Ground-state bootstrap of two coupled Kerr oscillators

Bosonic modes a and b have, with no cut-off on the number of quanta,
  H = a†²a² − a†a + 2b†²b² − 2b†b − 0.5(a†²b + b†a²).
Bound its lowest eigenvalue E₀ on both sides.

Bounds, including derived ones, are rounded outwards (lower ones down, upper ones up). Widths, growth factors and percentages come from the printed numbers.

H conserves a†a + 2b†b. Means are taken in a ground state, averaged over all phase rotations that fix H and complex conjugation, so they are real. The equations of motion are
  [a, H] = 2a†a² − a†b − a
  [b, H] = 4b†b² − 0.5a² − 2b
Stationarity, ⟨[O, H]⟩ = 0, gives
  O = b†a²: 4⟨a†b†a³⟩ − 4⟨b†²a²b⟩ + 0.5⟨a†²a²⟩ − 2⟨a†b†ab⟩ + 2⟨b†a²⟩ − ⟨b†b⟩ = 0
No operator lowers the ground energy, so ⟨O†[H, O]⟩ ≥ 0:
  O = a: −2⟨a†²a²⟩ + ⟨b†a²⟩ + ⟨a†a⟩ ≥ 0
  O = a†: 2⟨a†²a²⟩ − ⟨b†a²⟩ + 3⟨a†a⟩ − 1 ≥ 0
  O = b: −4⟨b†²b²⟩ + 0.5⟨b†a²⟩ + 2⟨b†b⟩ ≥ 0
  O = b†: 4⟨b†²b²⟩ − 0.5⟨b†a²⟩ + 6⟨b†b⟩ − 2 ≥ 0
  O = a†a: 2⟨b†a²⟩ ≥ 0
  O = a†b: 2⟨a†²b†a²b⟩ − 4⟨a†b†²ab²⟩ + 0.5⟨a†b†a³⟩ − ⟨b†²a²b⟩ + 5⟨a†b†ab⟩ − 4⟨b†²b²⟩ + 0.5⟨b†a²⟩ + ⟨b†b⟩ ≥ 0

A product of two consecutive integers is nonnegative, so it may be subtracted:
  H − 0.4928(a†a − 1)(a†a − 2) − 0.0036(a†a − 2)(a†a − 3) − 0.51(b†b − 1)(b†b − 2) = 0.5036a†²a² + 1.49b†²b² − 0.5(a†²b + b†a²) − 0.98b†b − 2.0272
This equals −3.53 + Σ v†Gv, where the positive pivots of G's Gaussian elimination show that it is a sum of squares:
  v = (b†b, 1), G = [1.49, −1.485; −1.485, 1.5028], pivots ≈ 1.5, 0.023
    v†Gv = 1.49b†²b² − 1.48b†b + 1.5028
  v = (a², b), G = [0.5036, −0.5; −0.5, 0.5], pivots ≈ 0.50, 0.0036
    v†Gv = 0.5036a†²a² − 0.5(a†²b + b†a²) + 0.5b†b
So E₀ ≥ −3.53. With squares only, the optimum has ⟨(a†a − 1)(a†a − 2)⟩ = −0.24, which no whole number of quanta allows. Imposing the sign of such products, near the mean numbers that diagonalization gives for the Kerr modes and their total, closes 36% of its distance from the best upper bound found below.

By themselves, squares O†O with O above degree 2 add nothing, since their leading terms can't cancel. They count in the rows that impose both ⟨O†O⟩ ≥ 0 and ⟨O†[H, O]⟩ ≥ 0, which do not use the products. The table has the least and greatest ⟨H⟩ that the constraints allow, for all O up to a degree, from exactly checked semidefinite duals. The width between them is relative to 1.97, the best upper bound's gain over the best coherent state, whose energy is about −1.271.

constraints | free moments | lower | upper | width | seconds
squares only | 6 | −3.649 | none | — | 0.06
squares and such products | 6 | −3.501 | none | — | 0.1
both, degree 2 | 11 | −3.649 | −0.41 | 1.6 | 0.1
both, degree 3 | 19 | −3.271 | −2.02 | 0.64 | 0.3
both, degree 4 | 28 | −3.24037035 | −3.24037034 | 5.1×10⁻⁹ | 0.7

A trial state with 30 oscillator states a mode gives E₀ ≤ −3.24037034. With constraints left out at degree 3, each bound's distance from the opposite end of the best interval, [−3.24037035, −3.24037034], grows by the factor in brackets:

restriction | lower | upper
O above degree 2 only annihilates | −3.65 (×13) | −0.45 (×2.3)
O above degree 2 has at most one creation operator | −3.315 (×2.4) | −0.45 (×2.3)
no O above degree 2 mixes modes | −3.64 (×13) | −1.90 (×1.1)
⟨O†[H, O]⟩ ≥ 0 only to degree 2, stationarity kept | −3.276 (×1.2) | −0.45 (×2.3)
⟨O†O⟩ only to degree 2 | −3.65 (×13) | −1.74 (×1.2)

With ⟨H⟩ at most the trial state's energy, the constraints bound other means, beside uncertified values.

mean of | certified at degree 3 | an optimum with squares only
a†a | [1.07, 1.35] | 1.59
b†b | [0.96, 1.19] | 1.12
a†²a² | [0.22, 0.68] | 0.95
a†b†ab | [0.96, 1.43] | 1.78

The best coherent state, rounded to a = 0.9 and b = 0.8, gives E₀ ≤ −1.262. On the Fock states |1, 1⟩, |3, 0⟩,
  H = [−3, −0.5√6; −0.5√6, 3],
and the vector (1, 0.2) gives E₀ ≤ −3.24028. The ratio ⟨a†²a²⟩/⟨a†a⟩² is in [0.12, 0.60], so the number distribution is narrower than Poisson's.